Two equal rooms joined by three doors

The hard box 0 < x < 16, 0 < y < 9 has a thin hard wall at x = 8, open for 0 < y < 2, 4 < y < 5 and 6 < y < 8. Bound the lowest levels of the continuum −∇².

Bounds, including those on the lowest level's shift, are rounded outwards (lower ones down, upper ones up). Gaps and the shift come from the printed numbers.

Without the wall, the first levels are 337π²/20736 = 0.1604 and 145π²/5184 = 0.27606. With the doors shut, the first is 145π²/5184 = 0.27606. At energy E, the mode sin qy with q = mπ/9 has κ = √(q² − E), and with unit value at the wall and zero at both ends, its slope drops there by D = 2κ coth 8κ.

Weinstein's method lowers the levels by relaxing ψ = 0 on the wall to the single condition ∫gψ dy = 0. Take g = 7 on (2, 2.25), 4 on (2.25, 3.75), 11 on (3.75, 4), 11 on (5, 5.25), 6 on (5.25, 5.75), 12 on (5.75, 6), 7 on (8, 8.25) and 1 on (8.25, 9), so that G = ∫g sin qy dy = [7 cos(2q) − 3 cos(9q/4) + 7 cos(15q/4) − 11 cos(4q) + 11 cos(5q) − 5 cos(21q/4) + 6 cos(23q/4) − 12 cos(6q) + 7 cos(8q) − 6 cos(33q/4) − cos(9q)]/q. At E = 0.263:

m | κ | D | G | G²/D ≤
1 | 0.3757034i | −5.4924 | 17.7862 | −57.59
2 | 0.4737 | 0.9484 | 1.136 | 1.37
3 | 0.9130 | 1.826 | −3.176 | 5.53
4 | 1.2987 | 2.597 | −0.289 | 0.04
5 | 1.6683 | 3.337 | −2.787 | 2.33
6 | 2.0306 | 4.061 | −7.068 | 12.31
7 | 2.389 | 4.778 | 7.984 | 13.35
8 | 2.745 | 5.490 | −1.022 | 0.20
9 | 3.0995 | 6.199 | −4.022 | 2.61
10 | 3.453 | 6.906 | 3.657 | 1.94

The later terms add at most 15.93, for a total of at most −1.98. A negative total means that the constraint removes the one level below E, so λ₁ ≥ 0.263. From above, let ψ solve −∇²ψ = Eψ in each room. Across the doors it is piecewise linear, with 0 at the ends and 3 at 1, 3 at 1.5, 5 at 4.5, 6 at 6.5, 6 at 7 and 5 at 7.5. Its transform is F = [3 sin(q) + 6 sin(3q/2) − 6 sin(2q) − 10 sin(4q) + 20 sin(9q/2) − 10 sin(5q) − 12 sin(6q) + 12 sin(13q/2) + 2 sin(7q) + 8 sin(15q/2) − 10 sin(8q)]/q². At E = 0.267:

m | κ | D | F | F²D ≤
1 | 0.38098954i | −8.1104 | 9.3460 | −708.4
2 | 0.46945 | 0.9399 | −5.498 | 28.5
3 | 0.9108 | 1.822 | 7.107 | 92.1
4 | 1.297 | 2.594 | 1.050 | 2.9
5 | 1.667 | 3.334 | 2.539 | 21.5
6 | 2.02965 | 4.0593 | 6.5152 | 172.4
7 | 2.388 | 4.776 | −5.560 | 147.7
8 | 2.7443 | 5.489 | 1.795 | 17.7
9 | 3.099 | 6.198 | 1.824 | 20.7
10 | 3.452 | 6.904 | −2.131 | 31.4

The later terms add at most 150.3, for a total of at most −23.2. This has the sign of ∫|∇ψ|² − Eψ², so λ₁ ≤ 0.267. With several functions of each kind the sums become matrices, whose negative eigenvalues count the levels. The first row below starts afresh, with a constant g on each piece of wall and a single hat function in each door, and later rows subdivide these, most finely near the wall's tips. Levels that the first row already fixes to within 0.05% are left out.

functions g, ψ | λ₁ | λ₃ | λ₅ | λ₁'s gap/shift | time
3, 3 | 0.2616 to 0.2681 | 0.607 to 0.626 | 0.681 to 0.706 | 56% | 0.2 s
13, 11 | 0.2635 to 0.2656 | 0.6157 to 0.6194 | 0.6881 to 0.6954 | 18% | 0.2 s
24, 22 | 0.26421 to 0.26472 | 0.6170 to 0.6180 | 0.6905 to 0.6925 | 4.4% | 0.3 s
51, 49 | 0.264430 to 0.264473 | 0.6174 to 0.6176 | 0.6913 to 0.6916 | 0.37% | 0.5 s

The shift of λ₁ from the shut room is 0.01158 to 0.01163, and the table divides by the first. This shift is also the splitting from the lowest odd state, since that ignores the doors.